A two-dimensional donor with Rashba coupling, in a Zeeman field

In effective atomic units, H = ½p² + ½(σ_xp_y − σ_yp_x) − ½σ_z − 1/r, with Pauli matrices σ. Enclose E, the lowest level with J_z = L_z + σ_z/2 = 3/2, in the 2D continuum.

Bounds, including intermediate ones, are rounded outwards (lower ones down, upper ones up), and each ε up to which W ≥ 0 is proved is rounded down. Gaps and percentages come from the printed numbers.

Without the attraction, H₀ has the lowest band ½p² − √((½p_y)² + (½p_x)² + 0.5²). At its minimum the spin lies along the field, and the energy is E₀ = −0.5.

Absorbing the coupling into a matrix gauge field costs at most (0.25 + 0.25)/2, so the diamagnetic inequality gives E ≥ −2 − 0.25 − 0.5 = −2.75. Giving 0.325p² to the attraction puts its lowest level in this sector, n = 3/2, at −(2/9)/0.65. Then the band of H₀ − 0.325p² starts at −0.5²/0.7 − 0.35·0.5²/0.5 = −149/280. Together, E ≥ −0.8741. From above, the trial function r e^(−λr) with n, m, spin = 3/2, 1, ↑ has ⟨H⟩ = 0.5λ² − (2/3)λ − 0.5, and λ = 0.67 gives E ≤ −0.7222.

To prove E ≥ ε, show that H − ε has no negative eigenvalue. For a share t of the kinetic energy, write H − ε = [t(p² + λ²)/2 − 1/r] + W. The bracket is diagonal in the Sturmians, which are Coulomb functions with the common exponent λ and ⟨1/r⟩ = 1. Its entries are tλn − 1, with n = radial nodes + |m| + ½, so only the first few are negative. If W ≥ 0, then W ≥ WP(PWP)⁻¹PW for any projector P (Aronszajn), and with P on a few Sturmians that leaves a finite matrix. For one function φ, with w = ⟨s, Wφ⟩ on each Sturmian s, the determinant changes sign, so that one negative eigenvalue is lifted, if ⟨φ, Wφ⟩ + Σw²/(tλn − 1) < 0. Sturmians left out of a table have w = 0.

Take t = 0.628, λ = 1 and ε = −0.837. Then the band of H₀ − 0.314p² starts at −0.5²/0.744 − 0.372·0.5²/0.5 ≥ −0.52203. That is at least ε + tλ²/2 = −0.523, so W ≥ 0. For the single Sturmian φ with n, m, spin = 3/2, 1, ↑,
  Wφ = [0.558/r + 0.337 + ½(σ_xp_y − σ_yp_x) − ½σ_z]φ.
The table has each operator's element between s and φ at λ = 1. By scaling, w is their sum with the weights 0.337, 0.5 and −0.5, plus 0.558 for s = φ.
s (n, m, spin) | overlap | σ_xp_y − σ_yp_x | σ_z | w | tλn − 1 | w²/(tλn − 1)
3/2, 1, ↑ | 3/2 | 0 | 3/2 | 0.3135 | −0.058 | −1.695
5/2, 1, ↑ | −√3/2 | 0 | −√3/2 | 0.1412 | 0.57 | 0.03498
5/2, 2, ↓ | 0 | √3 | 0 | 0.8660 | 0.57 | 1.316
The last column and ⟨φ, Wφ⟩ = 0.3135 add up to −0.031 < 0. That lifts the bracket's only negative entry, so E ≥ −0.837.

A mixture φ = Σ c·s does better, at t = 0.53, λ = 1.1 and ε = −0.825. Then the band of H₀ − 0.265p² starts at −0.5²/0.94 − 0.47·0.5²/0.5 ≥ −0.50096. That covers ε + tλ²/2 = −0.50435. With ⟨X⟩ for ⟨s, Xφ⟩ at λ = 1.1,
  w = ⟨s, Wφ⟩ = 0.517·n·c + 0.22⟨1⟩ + 0.5⟨σ_xp_y − σ_yp_x⟩ − 0.5⟨σ_z⟩.
s (n, m, spin) | c | ⟨1⟩ | ⟨σ_xp_y − σ_yp_x⟩ | ⟨σ_z⟩ | w | tλn − 1 | w²/(tλn − 1)
3/2, 1, ↑ | 20 | 30.42 | −8.660 | 30.42 | 2.662 | −0.1255 | −56.46
5/2, 1, ↑ | −4 | −24.84 | 0 | −24.84 | 1.785 | 0.4575 | 6.964
5/2, 2, ↓ | −5 | −11.364 | 34.641 | 11.364 | 2.676 | 0.4575 | 15.65
7/2, 1, ↑ | 0 | 5.1426 | 3.5355 | 5.1426 | 0.3278 | 1.0405 | 0.10
7/2, 2, ↓ | 0 | 5.0820 | −8.9443 | −5.0820 | −0.8131 | 1.0405 | 0.6354
Here Σ cw = 32.72 and the last column sums to −33.11. Their total is negative, so E ≥ −0.825.

Now P takes all Sturmians with n ≤ N. The upper bound is Rayleigh–Ritz's in the same shells, with its own λ, and both are checked in interval arithmetic.
N | functions | λ | t | lower | upper | gap/binding | seconds, given λ
3/2 | 1 | 1 | 0.628 | −0.837 | −0.72 | 0.36 | 0.01
5/2 | 3 | 1 | 0.613 | −0.82391 | −0.82339 | 0.0016 | 0.01
7/2 | 5 | 1.2 | 0.449 | −0.8237015 | −0.823680 | 6.6e-5 | 0.01
11/2 | 9 | 1 | 0.61 | −0.823697287 | −0.823697276 | 3.4e-8 | 0.009
The binding energy obeys 0.323697276 ≤ E₀ − E ≤ 0.323697287, and relative gaps use its lower end. The earlier lower bounds fall short of the best upper one by 595% (diamagnetic inequality), 16% (shared kinetic energy), 4.1% (one-function projection) and 0.40% (mixture).

Perturbation theory from −2/9 adds −0.5 at first order, and −0.5 (|m| = 2) at second order. Its total, −1.222, is below the best lower bound by 123% of the binding energy.

At N = 7/2 and λ = 1.2, a small t leaves more Sturmians with tλn < 1, and a large t makes W ≥ 0 fail sooner:
t | 1/(tλ) | W ≥ 0 is proved up to ε = | lower
0.04 | 20.8 | −0.5288 | none found
0.1 | 8.33 | −0.5720 | none found
0.2 | 4.17 | −0.6440 | −0.879
0.449 | 1.86 | −0.8233 | −0.8237015
0.72 | 1.16 | −1.1049 | −1.105

The best Ritz function's moments (uncertified), with the first trial's in brackets, are ⟨1/r⟩ ≈ 0.574 (0.447), ⟨r⟩ ≈ 2.25 (2.99), ⟨σ_xp_y − σ_yp_x⟩ ≈ −0.465 (0) and ⟨σ_z⟩ ≈ 0.841 (1.00). The weights of abs(m) = 1 and 2 are 0.9206 and 0.0794.

Other levels, bounded the same way:
sector | level | lower | upper | level − E ≥ | ≤
J_z = 1/2 | 1 | −2.68327 | −2.68326 | −1.85958 | −1.85956
J_z = −1/2 | 1 | −1.85188 | −1.85187 | −1.02819 | −1.02817
J_z = −3/2 | 1 | −0.66003 | −0.66002 | 0.16366 | 0.16368

The sector's lowest level of H + gσ_z is concave in g, and its slope is the mean ⟨σ_z⟩. So the chords between lower bounds at ±g and E ≤ −0.823697276 enclose that mean.
g | lower at g | lower at −g | mean ≥ | ≤
0.1 | −0.742008411 | −0.909746210 | 0.816 | 0.861
0.01 | −0.815306743 | −0.832130938 | 0.8390 | 0.8434
0.002 | −0.822015681 | −0.825380617 | 0.84079 | 0.84168